Proving Temple's hypothesis for ¹Σ⁺, ³Σ⁺ and ³Π in two electrons on charges 3/2 and 1 at R = 1.5 bohr

Two electrons move in the continuum around fixed point charges: X(1) and X(2) are a distance R apart, where R = 1.5. In atomic units Ĥ = h₁ + h₂ + 1/r₁₂, with h = −∇²/2 − (3/2)/r_X(1) − 1/r_X(2). Energies omit the Coulomb energy among the centres, (3/2)/1.5 = 1. The point group is C∞v, of whose rotations about the z axis only multiples of 45° are used to sort the states. In each of the sectors ¹Σ⁺ (totally symmetric), ³Σ⁺ and ³Π (transforming like x), the levels are E₀ ≤ E₁ ≤ …, with each multiplet counted once. How much repulsion must a bound on E₁ keep for Temple's inequality to bound E₀?

Bounds are rounded outwards (lower ones and ρ down, upper ones up). Gaps and widths come from the printed numbers, and the gaps are rounded up.

For a normalized ψ of K symmetrized correlated Gaussians, λ = ⟨Ĥ⟩ is an upper bound and r = (Ĥ − λ)ψ is the residual. If λ < ρ ≤ E₁, then (Ĥ − E₀)(Ĥ − ρ) ≥ 0, which gives Temple's E₀ ≥ λ − ‖r‖²/(ρ − λ). Even with half its kinetic energy, h is certified to stay above −3. So with T the electrons' kinetic energy and any s > 0, Ĥ + c ≥ (T + s)/2 for c = 6 + s/2. Dividing the product by Ĥ + c discounts the residual's short wavelengths, and gives the weighted bound E₀ ≥ λ − μ(ρ + c)/(ρ − λ) for a certified μ ≥ 2⟨r|(T + s)⁻¹|r⟩. Both norms are rounded up far enough to cover the rounding of λ.

The states of h below −0.156 are counted by the eigenvalues above 1 of its Birman–Schwinger kernel. Expanding that in 1300 Sturmians, with a bound on the rest, shows that eigenvalue number 31 is at most 0.928, so there are only 30: 10×σ + 6×π + 3×δ + φ. Gaussian orbitals |i⟩ approximate those, and 3×σ + 2×π more, marked °, allow for correlation. Bounds on their residuals prove h ≥ Σ eᵢ|i⟩⟨i| − 0.156(1 − P), where P projects on all 37. These are the main ones used below, with their radius about the centre of charge, their mean inverse distance from each kind of centre (which shows where they sit) and their e:

orbital | √⟨r²⟩ | ⟨1/r_X(1)⟩ | ⟨1/r_X(2)⟩ | e
1σ | 1.15 | 1.43 | 0.85 | −1.8492
2σ | 1.81 | 0.78 | 0.99 | −0.9990
1π | 2.53 | 0.51 | 0.48 | −0.6830
3σ | 3.43 | 0.45 | 0.36 | −0.5853
4σ | 4.8 | 0.30 | 0.34 | −0.3929
5σ | 4.2 | 0.31 | 0.31 | −0.3649
2π | 4.4 | 0.29 | 0.29 | −0.3533
3π | 5.9 | 0.24 | 0.23 | −0.3179
6σ | 7.0 | 0.22 | 0.19 | −0.2848
7σ | 9.0 | 0.16 | 0.18 | −0.2126
4π | 8.9 | 0.16 | 0.16 | −0.1977
5π | 7.5 | 0.16 | 0.16 | −0.1970
6π | 10 | 0.14 | 0.14 | −0.1829
11σ° | 3.9 | 0.84 | 1.22 | −0.0133
12σ° | 3.4 | 0.80 | 0.85 | 0.0176
13σ° | 4.1 | 1.33 | 0.58 | 0.0795

Without repulsion a configuration has its bare energy, the sum of its e. A state with an electron outside P is only known to lie above −1.8492 − 0.156 = −2.0052, a ceiling on every bound from these orbitals. Bazley's projection restores part of the repulsion: by Cauchy–Schwarz, 1/r₁₂ is at least the operator that is (Q r₁₂ Q)⁻¹ on a set Q of configurations and 0 elsewhere, so that replacement lowers every level. A bound is set either by an eigenvalue of the matrix inside Q or by something left outside. Q starts from the lowest two configurations. Each later step adds the lowest one outside if that holds the bound down, and otherwise the one that gains most at that step. The first few give a certificate: with their bare energies D on a diagonal and a rounded matrix M ≥ Q r₁₂ Q, completing squares in D + M⁻¹ − x leaves as many negative ones as there are eigenvalues below x. That is done with the exact M⁻¹ and shown rounded, without terms under 0.0005, and rounding M and x can leave it a little below the table's row for the same configurations. The conclusions use each table's last row, and not these short certificates. Each table also shows how far below λ the two bounds on E₀ fall with that ρ, rounded up.

¹Σ⁺ has 13·14/2 (σ⊗σ) + 8·9/2 (π⊗π) + 3·4/2 (δ⊗δ) + 1·2/2 (φ⊗φ) = 134 configurations. With K = 256 (44 s), λ = −2.88128624, ‖r‖² = 0.0193, s = 2, c = 7 and μ = 4.91×10⁻⁷.

added to Q | its bare energy | ρ set by | ρ | ρ − λ | Temple gap | weighted gap
nothing |  | 1σ 2σ | −2.849 | 0.03228624 | 0.598 | 0.00006313
(1σ)² | −1.8492 − 1.8492 = −3.6984 | 1σ 2σ | −2.849 | 0.03228624 | 0.598 | 0.00006313
1σ 2σ | −1.8492 − 0.9990 = −2.8482 | 1σ 3σ | −2.435 | 0.44628624 | 0.0433 | 0.00000503
1σ 3σ | −1.8492 − 0.5853 = −2.4345 | Q's matrix | −2.260 | 0.62128624 | 0.0311 | 0.00000375
1σ 11σ° | −1.8492 − 0.0133 = −1.8625 | Q's matrix | −2.251 | 0.63028624 | 0.0307 | 0.00000370
1σ 7σ | −1.8492 − 0.2126 = −2.0618 | Q's matrix | −2.248 | 0.63328624 | 0.0305 | 0.00000369
2σ 12σ° | −0.9990 + 0.0176 = −0.9814 | Q's matrix | −2.246 | 0.63528624 | 0.0304 | 0.00000368
all 134 |  | Q's matrix | −2.222 | 0.65928624 | 0.0293 | 0.00000356

Dropping the repulsion already gives ρ > λ. For the first three, with x = −2.261:

rows of M | rows of M⁻¹, to four decimals | diagonal of D + M⁻¹ − x
1.431  −0.189  −0.373 | 0.7294  0.0734  0.0802 | −0.7080
−0.189  1.748  0.119 | 0.0734  0.5809  −0.0127 | −0.0063
−0.373  0.119  3.285 | 0.0802  −0.0127  0.3140 | 0.1405

The quadratic form is about −0.708(v₁ − 0.104v₂ − 0.113v₃)² + 0.150(v₃ − 0.029v₂)² + 0.0012v₂². Outside Q nothing is below 1σ 4σ at −2.2421, so E₁ ≥ −2.261, against the table's −2.260.

³Σ⁺ has 13·12/2 (σ⊗σ) + 8·7/2 (π⊗π) + 3·2/2 (δ⊗δ) = 109 configurations. With K = 256 (41 s), λ = −2.3668031, ‖r‖² = 0.0205, s = 2, c = 7 and μ = 1.39×10⁻⁶.

added to Q | its bare energy | ρ set by | ρ | ρ − λ | Temple gap | weighted gap
nothing |  | 1σ 3σ | −2.435 | −0.0681969 | no bound | no bound
1σ 2σ | −1.8492 − 0.9990 = −2.8482 | Q's matrix | −2.407 | −0.0401969 | no bound | no bound
1σ 3σ | −1.8492 − 0.5853 = −2.4345 | 1σ 4σ | −2.243 | 0.1238031 | 0.166 | 0.0000535
1σ 4σ | −1.8492 − 0.3929 = −2.2421 | 1σ 5σ | −2.215 | 0.1518031 | 0.136 | 0.0000439
1σ 5σ | −1.8492 − 0.3649 = −2.2141 | Q's matrix | −2.136 | 0.2308031 | 0.0889 | 0.0000293
1σ 13σ° | −1.8492 + 0.0795 = −1.7697 | 1σ 6σ | −2.134 | 0.2328031 | 0.0881 | 0.0000291
1σ 6σ | −1.8492 − 0.2848 = −2.1340 | Q's matrix | −2.133 | 0.2338031 | 0.0877 | 0.0000290
all 109 |  | Q's matrix | −2.125 | 0.2418031 | 0.0848 | 0.0000281

In this order it takes two configurations to lift ρ above λ. For the first three, with x = −2.137:

rows of M | rows of M⁻¹, to four decimals | diagonal of D + M⁻¹ − x
2.27  −0.08  −0.43 | 0.4486  0.0088  0.0410 | −0.2626
−0.08  3.36  0.15 | 0.0088  0.2982  −0.0088 | 0.0007
−0.43  0.15  4.67 | 0.0410  −0.0088  0.2182 | 0.1131

The quadratic form is about −0.263(v₁ − 0.034v₂ − 0.156v₃)² + 0.120(v₃ − 0.062v₂)² + 0.0006v₂². Outside Q nothing is below 1σ 5σ at −2.2141, so E₁ ≥ −2.2141.

³Π has 13·8 (σ⊗π) + 8·3 (π⊗δ) + 3·1 (δ⊗φ) = 131 configurations. With K = 256 (56 s), λ = −2.138161, ‖r‖² = 0.0197, s = 2, c = 7 and μ = 3.44×10⁻⁶. This ψ also reaches ³Φ, which Bazley's bound puts above −2.0052.

added to Q | its bare energy | ρ set by | ρ | ρ − λ | Temple gap | weighted gap
nothing |  | 1σ 2π | −2.203 | −0.064839 | no bound | no bound
1σ 1π | −1.8492 − 0.6830 = −2.5322 | 1σ 3π | −2.168 | −0.029839 | no bound | no bound
1σ 2π | −1.8492 − 0.3533 = −2.2025 | Q's matrix | −2.159 | −0.020839 | no bound | no bound
1σ 3π | −1.8492 − 0.3179 = −2.1671 | 1σ 4π | −2.047 | 0.091161 | 0.217 | 0.000187
1σ 4π | −1.8492 − 0.1977 = −2.0469 | 1σ 5π | −2.047 | 0.091161 | 0.217 | 0.000187
1σ 5π | −1.8492 − 0.1970 = −2.0462 | 1σ 6π | −2.033 | 0.105161 | 0.188 | 0.000163
1σ 6π | −1.8492 − 0.1829 = −2.0321 | ceiling | −2.006 | 0.132161 | 0.150 | 0.000130

In this order it takes three configurations to lift ρ above λ. For the first three, with x = −1.972:

rows of M | rows of M⁻¹, to four decimals | diagonal of D + M⁻¹ − x
2.68  −0.12  −0.69 | 0.3857  0.0096  0.0473 | −0.1745
−0.12  4.27  0.11 | 0.0096  0.2346  −0.0034 | 0.0041
−0.69  0.11  5.61 | 0.0473  −0.0034  0.1841 | −0.0110

The quadratic form is about −0.174(v₁ − 0.055v₂ − 0.271v₃)² + 0.0046(v₂ − 0.177v₃)² + 0.0017v₃². Outside Q nothing is below 1σ 4π at −2.0469, so E₁ ≥ −2.0469.

Below, E₀ is enclosed by λ and the smallest gap. Separate Ritz calculations bound E₁ from above. The width of E₀'s enclosure is given relative to the ionization energy (the ion's ground energy, from a separate trial function, less this level's upper bound: −1.849 + 2.881 = 1.032 for ¹Σ⁺, −1.849 + 2.366 = 0.517 for ³Σ⁺, −1.849 + 2.138 = 0.289 for ³Π).

sector | leading configurations of E₀ → E₁ (uncertified) | E₀ | width | E₁ | E₁ − E₀
¹Σ⁺ | (1σ)² (92%) → 1σ 2σ (71%) | [−2.88128980, −2.88128624] | 0.00034% | [−2.222, −2.192] | [0.659, 0.690]
³Σ⁺ | 1σ 2σ (95%) → 1σ 3σ (87%) | [−2.3668312, −2.3668031] | 0.0054% | [−2.125, −2.121] | [0.241, 0.246]
³Π | 1σ 1π (85%) → not identified | [−2.138291, −2.138161] | 0.045% | [−2.006, −1.976] | [0.132, 0.163]

The second Ritz value of ψ's Gaussians, −1.972 in ³Π, is above E₁ and would be a false ρ. The lowest triplet is ³Σ⁺, as the same methods give ³Π ≥ −2.138291 and at least −2.0052 in every other sector.